Ground-state bootstrap of an anharmonic well in a magnetic field

A spinless particle of unit mass and charge moves in ℝ², with ħ = 1, in a uniform field B = 2 across the plane. H = ½(p − A)² + V, with A = ½B(−y, x) and
  V = 0.5(x² + y²) + (x²y − y³/3) + 0.25(x² + y²)².
Bound the ground energy E₀ on both sides.

Bounds, including those on V and trial energies, are rounded outwards (lower ones down, upper ones up). Widths and growth factors come from the printed numbers.

Expanded,
  H = 0.5p_x² + 0.5p_y² − xp_y + yp_x + 0.25x⁴ + 0.5x²y² + 0.25y⁴ + x²y − (1/3)y³ + x² + y².
Means are averaged over the symmetry x → −x with complex conjugation. The equations of motion are
  i[H, x] = p_x + y
  i[H, y] = p_y − x
  i[H, p_x] = p_y − x³ − xy² − 2xy − 2x
  i[H, p_y] = −p_x − x²y − y³ − x² + y² − 2y
and stationarity gives
  O = x: ⟨p_x⟩ + ⟨y⟩ = 0
  O = p_y: −⟨p_x⟩ − ⟨x²y⟩ − ⟨y³⟩ − ⟨x²⟩ + ⟨y²⟩ − 2⟨y⟩ = 0
  O = xy: ⟨xp_y⟩ + ⟨yp_x⟩ − ⟨x²⟩ + ⟨y²⟩ = 0
  O = xp_x: ⟨p_x²⟩ + ⟨xp_y⟩ + ⟨yp_x⟩ − ⟨x⁴⟩ − ⟨x²y²⟩ − 2⟨x²y⟩ − 2⟨x²⟩ = 0
  O = yp_y: ⟨p_y²⟩ − ⟨xp_y⟩ − ⟨yp_x⟩ − ⟨x²y²⟩ − ⟨y⁴⟩ − ⟨x²y⟩ + ⟨y³⟩ − 2⟨y²⟩ = 0
No operator lowers the ground energy, so ⟨O†[H, O]⟩ ≥ 0:
  O = x − iy: −⟨xp_y⟩ + ⟨yp_x⟩ + ⟨x²⟩ + ⟨y²⟩ + 1 ≥ 0
  O = p_x + ip_y: −⟨p_x²⟩ − ⟨p_y²⟩ + ⟨x³p_y⟩ − ⟨x²yp_x⟩ + ⟨xy²p_y⟩ − ⟨y³p_x⟩ − ⟨x²p_x⟩ + 2⟨xyp_y⟩ + ⟨y²p_x⟩ + 2⟨xp_y⟩ − 2⟨yp_x⟩ + 2⟨x²⟩ + 2⟨y²⟩ + 2 ≥ 0
  O = p_x − ip_y: ⟨p_x²⟩ + ⟨p_y²⟩ − ⟨x³p_y⟩ + ⟨x²yp_x⟩ − ⟨xy²p_y⟩ + ⟨y³p_x⟩ + ⟨x²p_x⟩ − 2⟨xyp_y⟩ − ⟨y²p_x⟩ − 2⟨xp_y⟩ + 2⟨yp_x⟩ + 2⟨x²⟩ + 2⟨y²⟩ + 2 ≥ 0
  O = p_x − ix: −⟨p_x²⟩ + ⟨xp_y⟩ − ⟨yp_x⟩ − ⟨x⁴⟩ − ⟨x²y²⟩ − 2⟨x²y⟩ − 0.5⟨x²⟩ + 0.5⟨y²⟩ + ⟨y⟩ + 1.5 ≥ 0
  O = p_y − iy: −⟨p_y²⟩ + ⟨xp_y⟩ − ⟨yp_x⟩ − ⟨x²y²⟩ − ⟨y⁴⟩ − ⟨x²y⟩ + ⟨y³⟩ + 0.5⟨x²⟩ − 0.5⟨y²⟩ − ⟨y⟩ + 1.5 ≥ 0
Products of x and p are Weyl-ordered.

The lowest Landau level and V ≥ −0.001, which a sum of squares proves, give E₀ ≥ 0.999. With mixed moments, H equals 1.5 + v†Gv, where the positive pivots of G's Gaussian elimination show that it is a sum of squares:
  v = (ip_y, p_x, y², ixy, x², y, ix, 1), G = [0.5, 0.3132, −0.1043, 0, 0.1043, 0.7978, −0.5, 0; 0.3132, 0.5, 0, −0.2086, 0, 0.5, −0.7978, 0; −0.1043, 0, 0.25, −0.04487, 0.1743, −1/6, 0.0001, −0.1371; 0, −0.2086, −0.04487, 0.1514, 0.04487, −0.0002, 0.3333, 0; 0.1043, 0, 0.1743, 0.04487, 0.25, 0.1667, −0.0001, −0.1371; 0.7978, 0.5, −1/6, −0.0002, 0.1667, 1.2742, −0.7982, 0; −0.5, −0.7978, 0.0001, 0.3333, −0.0001, −0.7982, 1.2742, 0; 0, 0, −0.1371, 0, −0.1371, 0, 0, 0.0956], pivots ≈ 0.50, 0.30, 0.21, 0.0082, 0.0081, 0.0012, 0.0012, 0.0070
So E₀ ≥ 1.5.

By themselves, squares O†O with O above weight 2 add nothing, since their leading terms can't cancel. They count in the rows that impose both ⟨O†O⟩ ≥ 0 and ⟨O†[H, O]⟩ ≥ 0. The weights are 1 for x and y and 2 for each momentum. The table has the least and greatest ⟨H⟩ that the constraints allow, for all O up to a weight, from exactly checked semidefinite duals. The width between them is relative to E₀ − min V ≈ 1.59.

constraints | free moments | lower | upper | width | seconds
squares only | 16 | 1.508 | none | — | 0.01
both, weight 2 | 12 | 1.508 | 1.91 | 0.25 | 0.02
both, weight 3 | 26 | 1.5906 | 1.5996 | 0.0057 | 0.06
both, weight 4 | 42 | 1.5920722 | 1.592111 | 2.4×10⁻⁵ | 0.3
both, weight 5 | 69 | 1.59207697 | 1.59207700 | 1.9×10⁻⁸ | 2

A trial state with 46 oscillator states a mode gives E₀ ≤ 1.59207698. With constraints left out at weight 3, each bound's distance from the opposite end of the best interval, [1.59207697, 1.59207698], grows by the factor in brackets:

restriction | lower | upper
momenta appear in no product | 1.5838 (×5.6) | 1.87 (×37)
no O above weight 2 mixes variables | 1.5841 (×5.4) | 1.644 (×6.9)
⟨O†[H, O]⟩ ≥ 0 only to weight 2, stationarity kept | 1.508 (×57) | 1.91 (×42)
⟨O†O⟩ only to weight 2 | 1.508 (×57) | 1.89 (×40)

With ⟨H⟩ at most the trial state's energy, the constraints bound other means, beside uncertified values.

mean of | certified at weight 3 | an optimum with squares only
L = xp_y − yp_x | [0.0117, 0.0196] | 0.019
x² + y² | [0.5867, 0.5943] | 0.65
y | [−0.0030, 0.0026] | 0 within 10⁻⁴
x² − y² | [−0.0035, 0.0040] | 0 within 10⁻⁴
(x² + y²)² | [0.671, 0.695] | 0.42

The trial states (x + iy)ᵐ exp(−(x² + y²)/4v) have energies
  m = 0: 0.25/v + 2v + 2v² ≤ 1.610 at v = 0.28
  m = 1: 0.5/v − 1 + 4v + 6v² ≤ 2.369 at v = 0.26
At B = 0, weight 3 and a trial state put the ground energy in [1.2782, 1.2812], so the diamagnetic shift is in [0.31087, 0.31388]. In other fields, at weight 3:

B | E₀ | ⟨xp_y − yp_x⟩
1 | [1.361, 1.376] | [0.0045, 0.0145]
3 | [1.9224, 1.9285] | [0.015, 0.032]
4 | [2.3177, 2.3223] | [0.017, 0.038]